Raising a lower bound with T1 and T2 operators, a few at a time: 6 electrons in 5 orbitals of the molecule NC1=NN1

The molecule CH₃N₃ (SMILES NC1=NN1, with its heavy atoms numbered from the left). Bond lengths in Å: C–N3 1.25; N3–N4 1.55. We keep 6 electrons in 5 localized RHF/6-31G orbitals, and freeze the other 24. Filled in the mean field: 1 = sp(N3), 2 = σ(N3–N4), 3 = π(C–N3). Empty: 4 = π*(C–N3), 5 = σ*(N3–N4).

Let a_p and b_p remove an up and a down electron from orbital p, and E_pq = a_p†a_q + b_p†b_q. Then H = Σ h_pq E_pq + ½ Σ (pq|rs) (E_pq E_rs − δ_qr E_ps) is defined by these rounded integrals, with h_pq = h_qp and (pq|rs) = (qp|rs) = (rs|pq). Any others are set to zero. That can drop small repulsion integrals. With that and the rounding, this H is only a model of the active space. Energies are in millihartree.
h11 = −3260, h22 = −2923, h33 = −2849, h44 = −2094, h55 = −2581, h12 = −172, h13 = 1, h14 = −3, h15 = −64, h23 = −11, h24 = 1, h25 = −481, h34 = 460, h35 = −1, h45 = −7
(11|11) = 763, (11|22) = 447, (11|33) = 531, (11|44) = 413, (11|55) = 532, (22|22) = 594, (22|33) = 427, (22|44) = 377, (22|55) = 589, (33|33) = 541, (33|44) = 473, (33|55) = 477, (44|44) = 513, (44|55) = 406, (55|55) = 636
(12|12) = 35, (13|13) = 66, (14|14) = 39, (15|15) = 62, (23|23) = 15, (24|24) = 8, (25|25) = 184, (34|34) = 132, (35|35) = 17, (45|45) = 10
(11|12) = 10, (11|14) = 2, (11|15) = −21, (11|23) = 2, (11|25) = 170, (11|34) = −163, (11|45) = 2, (22|12) = 33, (22|15) = 52, (22|23) = 3, (22|25) = −20, (22|34) = −59, (33|12) = 11, (33|15) = 3, (33|23) = 2, (33|25) = 109, (33|34) = −72, (44|12) = 5, (44|15) = 6, (44|25) = 55, (44|34) = 31, (55|12) = 23, (55|15) = 36, (55|23) = 3, (55|25) = 33, (55|34) = −92
(12|15) = 43, (12|25) = 16, (12|34) = −11, (13|14) = −49, (13|23) = 11, (13|24) = −9, (13|35) = 10, (13|45) = −7, (14|23) = −9, (14|24) = 7, (14|35) = −8, (14|45) = 6, (15|25) = −10, (23|24) = −9, (23|35) = 15, (23|45) = −10, (24|35) = −10, (24|45) = 7, (25|34) = −70, (25|35) = 2, (35|45) = −12

E₀ is the lowest energy of this finite-basis H for 6 electrons with total spin 0. ⟨H⟩ is linear in the moments γ_pq = ⟨E_pq⟩ and Γ(pq|rs) = ⟨E_pq E_rs⟩ − δ_qr γ_ps, the spin-free one- and two-electron reduced density matrices (RDMs). As H is real, we can take the state to be real, with γ_pq = γ_qp and Γ(pq|rs) = Γ(rs|pq) = Γ(qp|sr). Minimizing ⟨H⟩ over all values of the moments that meet a chosen set of necessary conditions is a semidefinite program, and gives a lower bound (the variational 2-RDM method, or bootstrap).

Our operators are the excitations E_pq, the triplet excitations M_pq = √6 b_p†a_q, the singlet pairs S_pq = b_q a_p + b_p a_q, the triplet pairs T_pq = √6 a_q a_p, the hole pairs S† and T†, and c_p = √2 a_p and c†. The square roots only clear fractions. Averaging a state over all directions of its spin leaves γ and Γ unchanged, so we always do so, for trial states too. Then γ and Γ determine the averages of our operators' products, through ⟨a_p†a_q⟩ = γ_pq/2, ⟨a_p†b_r†b_s a_q⟩ = [2Γ(pq|rs) + Γ(ps|rq)]/6 and ⟨a_p†a_r†a_s a_q⟩ = [Γ(pq|rs) − Γ(ps|rq)]/6, and the same with a and b exchanged.

The N-representability conditions that we impose are:
- Sum rules, two for the number of electrons and one for the total spin: Σ γ_pp = 6, Σ_r Γ(pq|rr) = 5γ_pq and Σ_r Γ(pr|rq) = −γ_pq.
- The square O†O has ⟨O†O⟩ ≥ 0 for every real combination O of the operators in a chosen basis, so that their moment matrix ⟨A†B⟩ is positive semidefinite. It has a block for each type of operator, and the constant 1 counts as type E. Complete blocks give the P (S, T), Q (S†, T†) and G (E, M) conditions.

For a cubic operator O, the three-body terms cancel in the anticommutator {O†, O} = O†O + OO†, which we take as its square. So ⟨{O†, O}⟩ ≥ 0 is one more condition on the same moments (Erdahl). Cubic operators in the basis get blocks of their own, with entries ⟨{A†, B}⟩. The blocks Ec and Ma hold the products E_pq c_r (spin 1/2) and M_pq a_r (spin 3/2), and if complete they give the T2 condition. Sc and Ta hold S_pq c_r (spin 1/2) and T_pq a_r (spin 3/2), and give T1. Not all are independent, as S_pq c_r + S_qr c_p + S_rp c_q = 0.

This H is small enough to diagonalize, so we do that first. To make a trial state, we take the main kets of the exact lowest state, and optimize and round their amplitudes. This trial state, which we don't normalize, gives an upper bound. In its kets, pq creates the singlet pair a_p†b_q† + a_q†b_p†, and pp creates a_p†b_p†.
ψ = 1000|11 22 33⟩ − 145|11 22 44⟩ − 145|11 33 55⟩ − 41|22 33 55⟩ + 36|11 22 34⟩ + 31|11 25 34⟩ + 28|11 44 55⟩ − 24|12 33 55⟩ − 22|22 33 44⟩ + 18|11 25 33⟩ − 17|11 23 45⟩ − 11|11 22 55⟩ − 11|11 25 44⟩ − 10|11 34 55⟩ + 8|14 22 35⟩ + 5|15 22 33⟩ + 5|22 44 55⟩ − 4|11 33 44⟩ + 4|12 44 55⟩ + 3|12 33 44⟩ − 3|25 33 44⟩ + 3|33 44 55⟩ + 2|22 34 55⟩
Its energy is U ≈ −10838.797, and its correlation energy, counted from its first ket, is 61. The orbitals hold 1.99, 1.95, 1.95, 0.05 and 0.06 electrons. By the gap we mean U minus the lower bound, and by a gain or loss a rise or fall of the lower bound. We also use E₀ to judge our progress and decide when to stop.

We start with every linear and quadratic operator in the basis. The bound is then −10841.724.

At each step we look for single operators or small groups that would rule out the current minimizer, and shortlist them, mainly by cheap estimates that use ψ. We try each candidate by solving again, and keep the one that raises the bound most per operator. Those that we show or work through are picked afterwards: the winner, and a sample that favours large gains and violations. Choices are made before rounding, and ties or very near ties are broken arbitrarily. Gains, losses and computed bounds follow from the rounded gaps, so a very small gain or loss shows as zero. Moments, matrix entries, weights and other diagnostics are each rounded from unrounded values, so they can disagree in the last digits, or show as zero when small. Numbers are computed in floating point unless they are called proved. Proved bounds are rounded outwards, and the windows between them come from the printed numbers, as do percentages. By the minimizer we mean the optimal moments, taken near their analytic centre if they aren't unique.

The dual solution is a certificate: it writes ⟨H⟩ as the bound plus nonnegative terms, such as weighted squares. A term's slack is its value in ψ, so the slacks add up to the gap and show where the bound, or ψ, falls short. In a tight certificate, an operator's square can therefore have a large weight only if the operator nearly annihilates ψ. A certificate's split into squares isn't unique, so squares that we quote in different places can come from different splits.

Step 1. The gap is 2.927. We try 22 candidates, and show 7.
Slack in each block or other part of the certificate, leaving out any that rounds to zero: E 1.93, M 0.40, S 0.11, S† 0.22, T† 0.27.
Terms with most slack, taking at most one from each block: the square of E25 − 0.42 E34 − 0.38 E22 + 0.99 + … with weight 315 has 0.6; the square of M55 + 0.68 M44 + 0.65 M22 + 0.36 M33 + … with weight 59 has 0.22; the square of T25† + 0.61 T34† − 0.37 T15† − 0.28 T12† + … with weight 58 has 0.21.
The off-diagonal moments that lower the minimizer's energy most, relative to ψ, are Γ(11|25) = 0.064 (0.071 in ψ; coefficient 340 in ⟨H⟩, counting every term with this moment), Γ(25|25) = −0.293 (−0.283 in ψ; coefficient 184 in ⟨H⟩) and Γ(25|34) = 0.163 (0.151 in ψ; coefficient −140 in ⟨H⟩).
Gains from some candidates: E23c4, E24c3 and E53c4 → 0.095; E35c2 → 0.050; E35c2 and E45c2 → 0.093; E42c5 → 0.013; M22a4 and M33a4 → 0.102; M33a4, M52a4 and M53a5 → 0.410; M33a4 and M54a5 → 0.090.
A larger group can help where its members can't. So when progress is slow, we may also add many of a block's operators at once, and repeatedly drop those that the certificate needs least. Of the groups along the way that are small enough for one step (never over 14) and keep over 15% of the gain that the pruning starts with, we take the one that gains most per operator. Blocks that are hardly violated or lack fewer than four operators are left out. A dash means that the operators added gain too little to be worth pruning, or that pruning left no such group. In block Ec the pruning starts from only 64 of the missing operators.
block | lowest eigenvalue if complete | missing operators | gain from all | group left by pruning | its gain | per operator
Ec | −0.026 | 125 | 2.742 | E11c2, E25c5, E32c3, E33c2, E33c5, E34c5, E35c3, E43c5, E44c2, E45c4, E52c5 | 0.468 | 0.043
Ma | −0.027 | 50 | 2.267 | M22a5, M32a3, M32a4, M42a3, M42a4, M43a5, M51a2 | 0.822 | 0.117
Sc | −0.026 | 50 | 1.982 | S11c2, S11c5, S22c5, S33c2, S33c5, S34c2, S44c2, S55c2 | 0.645 | 0.081
We keep M33a4, M52a4 and M53a5.

If a square averages to −v at the minimizer, forcing it up to zero should raise the bound by about kv²/2, where k is its stiffness. A new operator often gains more than that, since it allows other squares too. One extra solve gives the stiffness of every square: 1/k = gᵀ(∇²Φ)⁻¹g, where g is the gradient of that average with respect to the independent moments, and Φ = −μ Σ log det is the interior-point solver's barrier, summed over the blocks and scalar inequalities, at the central path's point with μ = gap/200.

Step 2. The gap is 2.517. We try 48 candidates, and show 8.
The minimizer has Γ(33|55) = 0.087 (0.099 in ψ) and Γ(44|55) = 0.033 (0.011 in ψ). For A = M33a4 and B = M54a5,
⟨{A†, A}⟩ = 3γ33 − 3Γ(33|33) − Γ(33|44) − 2Γ(34|43) = 0.003
⟨{A†, B}⟩ = Γ(33|55) + 2Γ(35|53) = −0.013, ⟨{B†, B}⟩ = 3γ55 − Γ(44|55) − 2Γ(45|54) − 3Γ(55|55) = 0.008
So O = A + 0.8B has ⟨{O†, O}⟩ = −0.013, against 0.0048 in ψ.
Adding M54a5 would give the enlarged matrix the lowest eigenvalue −0.014, whose eigenvector's square has stiffness 2800, which suggests a gain of 0.27. It gains 0.230.
Other candidates:
add | lowest eigenvector of the enlarged matrix | eigenvalue −v | eigenvector's square in ψ | k | kv²/2 | gain
E35c2 | E35c2 | −0.0039 | 0.0033 | 2800 | 0.021 | 0.012
M22a4 | 0.6 M53a5 − 0.6 M33a4 − 0.5 M22a4 − 0.3 M52a4 | −0.0075 | 0.0032 | 8100 | 0.23 | 0.203
M23a4 | 0.7 M23a4 − 0.5 M33a4 − 0.4 M53a5 + 0.2 M52a4 | −0.00058 | 0.0019 | 3700 | 0.001 | 0.000
M24a5 | 0.7 M53a5 + 0.6 M33a4 − 0.4 M52a4 − 0.018 M24a5 | −0.00077 | 0.0048 | 49000 | 0.015 | 0.026
M32a3, M53a4 | 0.8 M53a4 − 0.6 M32a3 + … | −0.011 | 0.0065 | 1300 | 0.079 | 0.056
M32a5 | 0.7 M32a5 + 0.6 M53a5 − 0.3 M52a4 + 0.2 M33a4 | −0.0057 | 0.0023 | 1200 | 0.019 | 0.024
S24c5, S44c3 | 0.7 S24c5 − 0.7 S44c3 | −0.010 | 0.0029 | 2000 | 0.10 | 0.059
We keep M54a5, which takes two electrons from π*(C–N3) and σ*(N3–N4) and puts one into σ*(N3–N4). The new certificate has M54a5 in the square of M54a5 − 0.86 M53a5 + 0.42 M52a4 + 0.31 M33a4, with weight 17, and its cross terms with M54a5 supply 43 of the coefficient 66 of Γ(25|55) in ⟨H⟩.

Step 3. The gap is 2.287. We try 51 candidates, and show 7.
Gains from some candidates: M13a5 → 0.054; M21a3, M22a3, M23a5 and M43a4 → 0.323; M21a3, M22a3 and M43a4 → 0.168; M22a3 → 0.071; M32a5 → 0.018; S11c4 and S33c4 → 0.081; S24c5 → 0.005.
We again add many operators at once and prune them. In block Ec the pruning starts from only 64 of the missing operators.
block | lowest eigenvalue if complete | missing operators | gain from all | group left by pruning | its gain | per operator
Ec | −0.015 | 125 | 2.102 | E11c2, E11c5, E15c1, E22c5, E25c2, E25c5, E33c5, E34c2 | 0.158 | 0.020
Ma | −0.018 | 46 | 1.627 | M11a3, M14a5, M21a3, M22a3, M23a5, M24a5 | 0.641 | 0.107
Sc | −0.015 | 50 | 1.356 | S11c2, S22c1, S33c2, S55c2 | 0.270 | 0.068
We keep M11a3, M14a5, M21a3, M22a3, M23a5 and M24a5.

Step 4. The gap is 1.646. We try 45 candidates, and show 8.
Slack by part: E 0.80, M 0.13, S 0.20, S† 0.20, T† 0.11, Ma 0.21.
The minimizer has Γ(35|53) = −0.0540 (−0.0521 in ψ; coefficient 17 in ⟨H⟩) and Γ(34|55) = 0.010 (0.005 in ψ; coefficient −184 in ⟨H⟩). For A = M33a4, B = M54a5, C = M53a5 and D = M13a5,
⟨{A†, A}⟩ = 3γ33 − 3Γ(33|33) − Γ(33|44) − 2Γ(34|43) = 0.00480
⟨{A†, B}⟩ = Γ(33|55) + 2Γ(35|53) = −0.00665, ⟨{B†, B}⟩ = 3γ55 − Γ(44|55) − 2Γ(45|54) − 3Γ(55|55) = 0.0154
⟨{A†, C}⟩ = −Γ(34|55) − 2Γ(35|54) = −0.00365, ⟨{B†, C}⟩ = −Γ(34|55) − 2Γ(35|54) = −0.0037, ⟨{C†, C}⟩ = 3γ55 − Γ(33|55) − 2Γ(35|53) − 3Γ(55|55) = 0.0341
⟨{A†, D}⟩ = −2Γ(13|45) − Γ(15|43) = −0.0068, ⟨{B†, D}⟩ = −Γ(13|45) − 2Γ(15|43) = −0.0166, ⟨{C†, D}⟩ = 3γ15 − Γ(13|35) − 2Γ(15|33) − 3Γ(15|55) = −0.0036, ⟨{D†, D}⟩ = 3γ11 − 2Γ(11|33) − 2Γ(11|55) − Γ(13|31) − Γ(15|51) + Γ(33|55) − Γ(35|53) = 0.161
So O = A + 0.6B + 0.2C + 0.1D has ⟨{O†, O}⟩ = −0.00051, against 0.00070 in ψ.
Adding M13a5 would give eigenvalue −0.0012 and stiffness 28000, so we expect 0.020. It gains 0.048.
Other candidates:
add | eigenvector | −v | in ψ | k | kv²/2 | gain
M31a5 | 0.8 M54a5 + 0.3 M22a3 + 0.2 M33a4 − 0.1 M31a5 + … | −0.00038 | 0.0010 | 72000 | 0.005 | 0.023
M32a5 | 0.7 M32a5 + 0.4 M33a4 + 0.4 M22a3 + 0.3 M53a5 + … | −0.0032 | 0.00070 | 1400 | 0.007 | 0.031
M34a5 | 0.6 M33a4 + 0.6 M54a5 + 0.4 M53a5 − 0.008 M34a5 + … | −0.00038 | 0.0015 | 35000 | 0.003 | 0.011
M42a4 | 0.7 M54a5 + 0.5 M33a4 + 0.3 M53a5 − 0.08 M42a4 + … | −0.00025 | 0.0014 | 47000 | 0.001 | 0.007
M52a3 | 0.7 M22a3 + 0.4 M53a5 − 0.3 M52a4 + 0.03 M52a3 + … | −0.0016 | 0.0011 | 33000 | 0.042 | 0.086
M53a4 | 0.8 M53a4 + 0.3 M54a5 + 0.3 M22a3 + 0.2 M33a4 + … | −0.0023 | 0.0032 | 3300 | 0.009 | 0.026
S11c3, S44c3 | S44c3 + 0.03 S11c3 | −0.0037 | 0.0018 | 11000 | 0.075 | 0.074
We keep M52a3, which takes two electrons from σ(N3–N4) and π(C–N3) and puts one into σ*(N3–N4). The new certificate has M52a3 in the square of M33a4 + M53a5 − 0.82 M11a3 + 0.024 M52a3 + …, with weight 35.

Step 5. The gap is 1.560. We try 62 candidates, and show 5.
Terms with most slack: the square of E34 − 0.65 E25 + 0.29 E22 − 0.81 + … with weight 214 has 0.40; the square of S55 + 0.15 S22 − 0.12 S25 − 0.05 S12 + … with weight 84 has 0.16.
Gains from some candidates: M32a5, M41a5 and M42a5 → 0.120; M42a5 → 0.035; M51a3 → 0.046; S11c2 and S55c2 → 0.003; S11c3 and S44c3 → 0.082.
We again add many operators at once and prune them. In block Ec the pruning starts from only 64 of the missing operators.
block | lowest eigenvalue if complete | missing operators | gain from all | group left by pruning | its gain | per operator
Ec | −0.011 | 125 | 1.375 | E11c1, E11c5, E15c1, E15c5, E22c1, E25c5, E33c1, E44c1, E53c4, E55c1 | 0.134 | 0.013
Ma | −0.012 | 39 | 0.900 | M11a2, M12a5, M13a4, M22a5, M31a4, M32a3, M32a4, M32a5, M41a3, M42a3, M42a4, M43a5, M51a2, M53a4 | 0.586 | 0.042
Sc | −0.012 | 50 | 0.738 | S11c2, S22c1, S55c2 | 0.143 | 0.048
We keep S11c2, S22c1 and S55c2.

Step 6. The gap is 1.417. We try 52 candidates, and show 9.
(a) The minimizer has Γ(23|53) = 0.0015 (0.0005 in ψ; coefficient 30 in ⟨H⟩). For A = M32a5, B = M53a5 and C = M52a4,
⟨{A†, A}⟩ = 3γ33 − 2Γ(22|33) + Γ(22|55) − Γ(23|32) − Γ(25|52) − 2Γ(33|55) − Γ(35|53) = 0.0030
⟨{A†, B}⟩ = −3Γ(23|53) = −0.0045, ⟨{B†, B}⟩ = 3γ55 − Γ(33|55) − 2Γ(35|53) − 3Γ(55|55) = 0.0322
⟨{A†, C}⟩ = −3Γ(35|45) = 0.0028, ⟨{B†, C}⟩ = Γ(23|45) − Γ(25|43) = 0.0804, ⟨{C†, C}⟩ = 3γ55 + Γ(22|44) − 2Γ(22|55) − Γ(24|42) − Γ(25|52) − 2Γ(44|55) − Γ(45|54) = 0.254
So O = A + 0.7B − 0.23C has ⟨{O†, O}⟩ = −0.0013, against 0.0015 in ψ.
Adding M32a5 would give eigenvalue −0.0027 and stiffness 1000, so we expect 0.004. It gains 0.013.
(b) The minimizer has Γ(44|55) = 0.016 (0.011 in ψ) and Γ(24|54) = −0.0019 (−0.0006 in ψ; coefficient 14 in ⟨H⟩). For A = M54a5, B = M42a5, C = M23a5 and D = M24a5,
⟨{A†, A}⟩ = 3γ55 − Γ(44|55) − 2Γ(45|54) − 3Γ(55|55) = 0.0151
⟨{A†, B}⟩ = −3Γ(24|54) = 0.0057, ⟨{B†, B}⟩ = 3γ44 − 2Γ(22|44) + Γ(22|55) − Γ(24|42) − Γ(25|52) − 2Γ(44|55) − Γ(45|54) = 0.0102
⟨{A†, C}⟩ = −Γ(23|45) − 2Γ(25|43) = 0.0521, ⟨{B†, C}⟩ = −3Γ(23|24) = −0.0015, ⟨{C†, C}⟩ = 3γ22 − 2Γ(22|33) − 2Γ(22|55) − Γ(23|32) − Γ(25|52) + Γ(33|55) − Γ(35|53) = 0.254
⟨{A†, D}⟩ = 3γ25 − Γ(24|45) − 2Γ(25|44) − 3Γ(25|55) = 0.107, ⟨{B†, D}⟩ = −3Γ(24|24) = 0.022, ⟨{C†, D}⟩ = −2Γ(22|34) − Γ(23|42) + Γ(34|55) − Γ(35|54) = −0.16, ⟨{D†, D}⟩ = 3γ22 − 2Γ(22|44) − 2Γ(22|55) − Γ(24|42) − Γ(25|52) + Γ(44|55) − Γ(45|54) = 5.68
So O = A − 0.5B − 0.2C − 0.02D has ⟨{O†, O}⟩ = −0.0019, against 0.0036 in ψ.
Adding M42a5 would give eigenvalue −0.0022 and stiffness 4200, so we expect 0.010. It gains 0.027.
Gains from other candidates: M11a4 → 0.009; M13a5 → 0.028; M42a4 → 0.014; S15c2 and S34c5 → 0.060; S24c3 → 0.007; S33c2 → 0.074; S44c2 → 0.044.
We keep S33c2, which takes three electrons from σ(N3–N4) and π(C–N3).

Step 7. The gap is 1.343. We try 53 candidates, and show 9.
The minimizer has Γ(35|53) = −0.0536 (−0.0521 in ψ; coefficient 17 in ⟨H⟩) and Γ(34|55) = 0.010 (0.005 in ψ; coefficient −184 in ⟨H⟩). For A = M33a4, B = M54a5, C = M53a5 and D = M13a5,
⟨{A†, A}⟩ = 3γ33 − 3Γ(33|33) − Γ(33|44) − 2Γ(34|43) = 0.00413
⟨{A†, B}⟩ = Γ(33|55) + 2Γ(35|53) = −0.00652, ⟨{B†, B}⟩ = 3γ55 − Γ(44|55) − 2Γ(45|54) − 3Γ(55|55) = 0.0149
⟨{A†, C}⟩ = −Γ(34|55) − 2Γ(35|54) = −0.0032, ⟨{B†, C}⟩ = −Γ(34|55) − 2Γ(35|54) = −0.0032, ⟨{C†, C}⟩ = 3γ55 − Γ(33|55) − 2Γ(35|53) − 3Γ(55|55) = 0.032
⟨{A†, D}⟩ = −2Γ(13|45) − Γ(15|43) = −0.0071, ⟨{B†, D}⟩ = −Γ(13|45) − 2Γ(15|43) = −0.0172, ⟨{C†, D}⟩ = 3γ15 − Γ(13|35) − 2Γ(15|33) − 3Γ(15|55) = −0.005, ⟨{D†, D}⟩ = 3γ11 − 2Γ(11|33) − 2Γ(11|55) − Γ(13|31) − Γ(15|51) + Γ(33|55) − Γ(35|53) = 0.159
So O = A + 0.6B + 0.2C + 0.1D has ⟨{O†, O}⟩ = −0.0012, against 0.00070 in ψ.
Adding M13a5 would give eigenvalue −0.0015 and stiffness 24000, so we expect 0.027. It gains 0.033.
Other candidates:
add | eigenvector | −v | in ψ | k | kv²/2 | gain
M11a4 | 0.5 M11a3 − 0.4 M22a3 − 0.4 M33a4 + 0.3 M11a4 + … | −0.00030 | 0.0013 | 100000 | 0.005 | 0.019
M12a3 | 0.6 M33a4 + 0.4 M53a5 + 0.4 M12a3 + 0.4 M22a3 + … | −0.00075 | 0.0018 | 15000 | 0.004 | 0.010
M23a4 | 0.7 M23a4 + 0.5 M22a3 + 0.4 M54a5 + 0.3 M53a5 + … | −0.0025 | 0.0010 | 1900 | 0.006 | 0.009
M32a3 | 0.7 M22a3 + 0.4 M53a5 + 0.4 M33a4 + 0.2 M32a3 + … | −0.0010 | 0.0018 | 12000 | 0.006 | 0.017
M51a3 | 0.7 M33a4 + 0.5 M54a5 − 0.4 M11a3 − 0.017 M51a3 + … | −0.0010 | 0.00081 | 47000 | 0.024 | 0.061
S15c2 | 0.9 S55c2 + 0.4 S15c2 + 0.04 S11c2 + 0.03 S22c1 + … | −0.0019 | 0.0015 | 12000 | 0.022 | 0.035
S34c2 | S55c2 − 0.1 S34c2 + 0.04 S11c2 + … | −0.00034 | 0.00071 | 27000 | 0.002 | 0.004
S55c1 | 0.8 S55c1 + 0.5 S55c2 + 0.1 S22c1 + 0.04 S11c2 + … | −0.0019 | 0.0044 | 3500 | 0.006 | 0.006
We keep M51a3, which takes two electrons from sp(N3) and π(C–N3) and puts one into σ*(N3–N4).

Step 8. The gap is 1.282. We try 52 candidates, and show 8.
The minimizer has Γ(44|55) = 0.015 (0.011 in ψ) and Γ(33|55) = 0.1003 (0.0990 in ψ). For A = M53a4, B = M53a5, C = M52a4 and D = M51a3,
⟨{A†, A}⟩ = 3γ55 + Γ(33|44) − 2Γ(33|55) − Γ(34|43) − Γ(35|53) − 2Γ(44|55) − Γ(45|54) = 0.00072
⟨{A†, B}⟩ = Γ(33|45) − Γ(34|53) − 3Γ(45|55) = 0.00078, ⟨{B†, B}⟩ = 3γ55 − Γ(33|55) − 2Γ(35|53) − 3Γ(55|55) = 0.0318
⟨{A†, C}⟩ = Γ(23|44) − 2Γ(23|55) − Γ(24|43) − Γ(25|53) = 0.0094, ⟨{B†, C}⟩ = Γ(23|45) − Γ(25|43) = 0.0805, ⟨{C†, C}⟩ = 3γ55 + Γ(22|44) − 2Γ(22|55) − Γ(24|42) − Γ(25|52) − 2Γ(44|55) − Γ(45|54) = 0.254
⟨{A†, D}⟩ = Γ(13|34) − Γ(14|33) + 2Γ(14|55) + Γ(15|54) = −0.032, ⟨{B†, D}⟩ = Γ(13|35) − Γ(15|33) + 3Γ(15|55) = −0.034, ⟨{C†, D}⟩ = Γ(12|34) − Γ(14|32) = 0.00, ⟨{D†, D}⟩ = 3γ55 + Γ(11|33) − 2Γ(11|55) − Γ(13|31) − Γ(15|51) − 2Γ(33|55) − Γ(35|53) = 5.69
So O = A + 0.35B − 0.15C + 0.01D has ⟨{O†, O}⟩ = −0.00071, against 0.0054 in ψ.
Adding M53a4 would give eigenvalue −0.0012 and stiffness 2200, so we expect 0.002. It gains 0.002.
Other candidates:
add | eigenvector | −v | in ψ | k | kv²/2 | gain
M12a3 | 0.6 M53a5 + 0.5 M22a3 + 0.4 M12a3 + 0.4 M11a3 + … | −0.00037 | 0.0019 | 13000 | 0.001 | 0.001
M21a4 | 0.6 M22a3 − 0.5 M11a3 + 0.4 M33a4 − 0.2 M21a4 + … | −0.00040 | 0.0010 | 170000 | 0.014 | 0.032
S15c2 | 0.9 S55c2 + 0.4 S15c2 + 0.04 S11c2 + 0.03 S22c1 + … | −0.0024 | 0.0016 | 11000 | 0.032 | 0.046
S15c2, S44c1, S55c1 | 0.8 S55c1 + 0.6 S55c2 + 0.3 S15c2 + 0.1 S22c1 + … | −0.0047 | 0.0041 | 4000 | 0.044 | 0.060
S25c3 | S55c2 − 0.1 S25c3 + 0.04 S11c2 + … | −0.00056 | 0.0010 | 14000 | 0.002 | 0.006
S34c1, S44c1, S55c1 | 0.9 S55c1 + 0.3 S55c2 − 0.2 S34c1 − 0.2 S44c1 + … | −0.0052 | 0.0037 | 3800 | 0.051 | 0.047
S55c1 | 0.9 S55c1 + 0.5 S55c2 + 0.1 S22c1 + 0.04 S11c2 + … | −0.0024 | 0.0045 | 3600 | 0.010 | 0.010
We keep S15c2, which takes three electrons from sp(N3), σ(N3–N4) and σ*(N3–N4). Since S15c2 takes an electron from the nearly empty σ*(N3–N4), and its adjoint puts an electron into the nearly full sp(N3), both nearly annihilate ψ, and its square averages to only 0.010 there. The new certificate has S15c2 in the square of S55c2 + 0.13 S15c2 + 0.04 S11c2 + 0.03 S22c1 + …, with weight 55, and its cross terms with S15c2 supply −59 of the coefficient −128 of γ15 in ⟨H⟩.

Step 9. The gap is 1.236. We try 66 candidates, and show 10.
add | eigenvector | −v | in ψ | k | kv²/2 | gain
M12a4 | 0.6 M54a5 + 0.6 M22a3 − 0.3 M11a3 + 0.04 M12a4 + … | −0.00027 | 0.00084 | 350000 | 0.013 | 0.023
M13a4 | 0.8 M54a5 + 0.4 M33a4 + 0.3 M11a3 − 0.3 M13a4 + … | −0.00044 | 0.0012 | 15000 | 0.001 | 0.002
M21a4 | 0.6 M22a3 + 0.4 M33a4 − 0.4 M54a5 − 0.2 M21a4 + … | −0.00040 | 0.00083 | 120000 | 0.010 | 0.026
M23a4 | 0.7 M23a4 + 0.5 M22a3 + 0.4 M54a5 + 0.2 M33a4 + … | −0.0026 | 0.0011 | 2100 | 0.007 | 0.011
M32a3, M32a4, M43a5 | 0.8 M32a3 + 0.4 M22a3 + 0.2 M53a5 + 0.2 M32a4 + … | −0.0056 | 0.0027 | 2700 | 0.042 | 0.099
M32a3, M43a5 | 0.8 M22a3 + 0.4 M32a3 + 0.3 M53a5 − 0.3 M52a4 + … | −0.0022 | 0.0025 | 3500 | 0.008 | 0.022
S23c4 | S55c2 + 0.1 S23c4 + 0.1 S15c2 + 0.04 S11c2 + … | −0.00028 | 0.00069 | 90000 | 0.004 | 0.008
S33c5, S34c2, S44c2 | 0.8 S34c2 − 0.5 S55c2 + 0.2 S33c5 + 0.1 S44c2 + … | −0.0063 | 0.0025 | 2000 | 0.040 | 0.071
S55c3 | S55c2 + 0.1 S15c2 + 0.04 S11c2 + 0.04 S55c3 + … | −0.00054 | 0.0011 | 58000 | 0.008 | 0.016
S55c4 | S55c2 + 0.1 S15c2 + 0.04 S11c2 − 0.011 S55c4 + … | −0.0010 | 0.0015 | 20000 | 0.010 | 0.020
We keep M32a3, M32a4 and M43a5.

Step 10. The gap is 1.137. We try 50 candidates, and show 7.
Slack by part: E 0.47, M 0.07, S 0.04, S† 0.22, T† 0.08, Ma 0.23, Sc 0.03.
(a) The minimizer has Γ(44|55) = 0.0138 (0.0111 in ψ) and Γ(33|55) = 0.1015 (0.0990 in ψ). For A = M53a4, B = M43a5 and C = M52a3,
⟨{A†, A}⟩ = 3γ55 + Γ(33|44) − 2Γ(33|55) − Γ(34|43) − Γ(35|53) − 2Γ(44|55) − Γ(45|54) = 0.00103
⟨{A†, B}⟩ = −3Γ(45|45) = −0.0161, ⟨{B†, B}⟩ = 3γ44 − 2Γ(33|44) + Γ(33|55) − Γ(34|43) − Γ(35|53) − 2Γ(44|55) − Γ(45|54) = 0.26
⟨{A†, C}⟩ = Γ(23|34) − Γ(24|33) + 2Γ(24|55) + Γ(25|54) = 0.045, ⟨{B†, C}⟩ = 3Γ(25|45) = 0.01, ⟨{C†, C}⟩ = 3γ55 + Γ(22|33) − 2Γ(22|55) − Γ(23|32) − Γ(25|52) − 2Γ(33|55) − Γ(35|53) = 5.68
So O = A + 0.06B − 0.01C has ⟨{O†, O}⟩ = −0.00031, against 0.0032 in ψ.
Adding M53a4 would give eigenvalue −0.0024 and stiffness 1300, so we expect 0.004. It gains 0.004.
(b) The minimizer has Γ(33|34) = 0.081 (0.073 in ψ; coefficient −144 in ⟨H⟩). For A = M32a3, B = M43a5, C = M32a4 and D = M42a3,
⟨{A†, A}⟩ = 3γ33 − Γ(22|33) − 2Γ(23|32) − 3Γ(33|33) = 0.0209
⟨{A†, B}⟩ = Γ(23|45) + 2Γ(25|43) = −0.0515, ⟨{B†, B}⟩ = 3γ44 − 2Γ(33|44) + Γ(33|55) − Γ(34|43) − Γ(35|53) − 2Γ(44|55) − Γ(45|54) = 0.260
⟨{A†, C}⟩ = Γ(22|34) − Γ(23|42) − 3Γ(33|34) = −0.0518, ⟨{B†, C}⟩ = 0, ⟨{C†, C}⟩ = 3γ33 − 2Γ(22|33) + Γ(22|44) − Γ(23|32) − Γ(24|42) − 2Γ(33|44) − Γ(34|43) = 0.25
⟨{A†, D}⟩ = 3γ34 − 2Γ(22|34) − Γ(23|42) − 3Γ(33|34) = −0.229, ⟨{B†, D}⟩ = Γ(23|35) + Γ(24|45) − Γ(25|33) + 2Γ(25|44) = −0.08, ⟨{C†, D}⟩ = −3Γ(34|34) = 0.86, ⟨{D†, D}⟩ = 3γ44 + Γ(22|33) − 2Γ(22|44) − Γ(23|32) − Γ(24|42) − 2Γ(33|44) − Γ(34|43) = 5.68
So O = A + 0.2B + 0.1C + 0.03D has ⟨{O†, O}⟩ = −0.0016, against 0.0013 in ψ.
Adding M42a3 would give eigenvalue −0.0020 and stiffness 36000, so we expect 0.072. It gains 0.083.
Gains from other candidates: M13a4 → 0.010; M42a4 → 0.005; M44a5 and M53a4 → 0.033; S24c3 → 0.014; S55c1 → 0.002.
We keep M42a3, which takes two electrons from σ(N3–N4) and π(C–N3) and puts one into π*(C–N3).

In tables, O combines the new operators, and perhaps some already in the basis, so that its square has a negative average at the minimizer.

Steps 11 to 13, showing only what we keep:
step | gap | add | O | ⟨{O†, O}⟩ | in ψ | gain
11 | 1.054 | M52a5 | M32a3 + 0.4 M52a5 + 0.25 M43a5 + 0.13 M32a4 + 0.02 M42a3 | −0.00049 | 0.0014 | 0.023
12 | 1.031 | M12a3 | M11a3 + 0.3 M12a3 + 0.27 M21a3 + 0.1 M53a5 + 0.01 M51a3 | −0.00063 | 0.00051 | 0.022
13 | 1.009 | M31a3 | M32a3 + 0.3 M52a5 + 0.25 M43a5 + 0.13 M32a4 − 0.1 M31a3 + 0.02 M42a3 | −0.00036 | 0.0015 | 0.019

Step 14. The gap is 0.990. We try 63 candidates, and show 7.
Gains from some candidates: M33a5 → 0.006; M33a5 and M53a4 → 0.030; M34a5, M44a5 and M53a4 → 0.048; M44a5 and M53a4 → 0.028; S23c4 → 0.015; S24c3 → 0.016; S34c2 → 0.016.
We again add many operators at once and prune them. In block Ec the pruning starts from only 64 of the missing operators.
block | lowest eigenvalue if complete | missing operators | gain from all | group left by pruning | its gain | per operator
Ec | −0.0075 | 125 | 0.805 | – | – | –
Ma | −0.0095 | 31 | 0.351 | M12a4, M13a4, M13a5, M21a5, M22a5, M31a2, M31a4, M32a5, M51a2, M53a4 | 0.229 | 0.023
Sc | −0.010 | 45 | 0.217 | S11c4, S22c5, S33c1, S33c4, S34c2, S44c1, S44c2, S55c1 | 0.085 | 0.011
We keep M12a4, M13a4, M13a5, M21a5, M22a5, M31a2, M31a4, M32a5, M51a2 and M53a4.

Steps 15 to 18, showing only what we keep:
step | gap | add | O | ⟨{O†, O}⟩ | in ψ | gain
15 | 0.761 | M41a4 | (no short one found with round coefficients and a sizeable violation) | – | – | 0.017
16 | 0.744 | M51a4 | M11a3 + 0.9 M22a3 − 0.6 M53a5 − 0.1 M54a5 + 0.06 M51a4 − 0.006 M14a5 | −0.00010 | 0.000056 | 0.013
17 | 0.731 | M21a2 | (no short one found with round coefficients and a sizeable violation) | – | – | 0.014
18 | 0.717 | M34a5 | (no short one found with round coefficients and a sizeable violation) | – | – | 0.010

Step 19. The gap is 0.707. We try 65 candidates, and show 7.
Terms with most slack: the square of E25 − 0.87 E34 − 0.31 E22 + 0.84 + … with weight 162 has 0.29; the square of M12a3 + 0.77 M53a5 + 0.67 M22a3 + 0.49 M32a5 + … with weight 14 has 0.10; the square of S22† + 0.39 S12† + 0.15 S15† + 0.14 S55† + … with weight 155 has 0.07.
Gains from some candidates: M12a5 → 0.007; M12a5 and M41a3 → 0.013; M21a4 → 0.009; M23a4 → 0.005; S12c5 and S22c5 → 0.013; S22c5 and S25c3 → 0.007; S55c3 → 0.003.
We again add many operators at once and prune them. In block Ec the pruning starts from only 64 of the missing operators.
block | lowest eigenvalue if complete | missing operators | gain from all | group left by pruning | its gain | per operator
Ec | −0.0053 | 125 | 0.523 | – | – | –
Ma | −0.0013 | 17 | 0.068 | M11a4, M12a5, M41a3, M42a4 | 0.041 | 0.010
Sc | −0.0017 | 45 | 0.069 | S22c5, S25c1 | 0.013 | 0.0065
We keep M11a4, M12a5, M41a3 and M42a4.

At steps 8, 11, 15, 16 and 18 we also tried adding many operators at once and pruning them, but got no better small group. With 42 operators added, the bound is −10839.463 and the gap is 0.666. We stop here, after trying two more steps and undoing them, because they gain little per operator. The first one's best candidate, S11c5 and S22c5, would gain 0.015, which is only 0.0075 per operator. Adding many operators at once and pruning them gives no better small group.

To judge what completing one block would gain, we can add up kv²/2 over the negative eigenvectors that it would have at the last minimizer:
block | lowest eigenvalue | Σ kv²/2 | gain
Ec | −0.0053 | 0.31 | 0.482
Ma | −0.00086 | 0.009 | 0.027
Sc | −0.0013 | 0.020 | 0.066
Ta | 0 | 0 | 0.000
Completing every cubic block would leave a gap of 0.181.

Call an orbital full if it holds over 1.5 electrons in ψ, empty if under 0.5, and otherwise half-full. This is what the bound loses when a whole class of operators is taken out of the basis, leaving aside the constant and any linear operators:
block | takes electrons from | puts them into | operators | loss
Ma | full, full | full | 8 | 0.235
Ma | empty, full | full | 12 | 0.920
Ma | empty, empty | full | 3 | 0.074
Ma | full, full | empty | 5 | 0.268
Ma | empty, full | empty | 8 | 0.755
Ma | empty, empty | empty | 1 | 0.093
Sc | full, full, full | – | 3 | 0.035
Sc | empty, full, full | – | 1 | 0.001
Sc | empty, empty, full | – | 1 | 0.035

The sum-of-squares certificate for the conditions that we chose, rounded to rational numbers and verified in exact arithmetic, proves E₀ ≥ −10839.463. These are some of its main squares:
weight | operator | slack
174 | E25 − 0.8 E34 − 0.31 E22 + 0.92 + … | 0.29
108 | M54a5 − 0.55 M33a4 + 0.36 M32a5 − 0.3 M11a4 + … | 0.02
51 | M52a5 + 0.71 M42a4 + 0.65 M22a5 − 0.52 M12a5 + … | 0.02
37 | S55c2 + 0.04 S15c2 + 0.04 S11c2 + … | 0.02
26 | M32a3 + 0.74 M53a4 − 0.59 M42a4 + 0.41 M43a5 + … | 0.02
18 | M13a4 + 0.86 M22a5 + 0.68 M21a5 − 0.59 M42a4 + … | 0.02
To see why S55c2 and S11c2 go together, note that S55c2|22 33 55⟩ = S11c2|11 22 33⟩. These kets have amplitudes −41 and 1000 in ψ, so they cancel in S55c2 + 0.041 S11c2. Its square averages to 0.0058 in ψ, against 0.019 for S55c2 alone.
Since M13a4 puts an electron into the nearly full sp(N3), and its adjoint puts an electron into the nearly full π(C–N3), both nearly annihilate ψ, and its square averages to only 0.0053 there.

With the trial state, we have proved −10839.463 ≤ E₀ ≤ −10838.796, a window of 0.667, or 1.1% of ψ's correlation energy. Our earlier diagonalization gave E₀ ≈ −10838.852, so the lower bound is off by 0.611 and the upper by 0.056.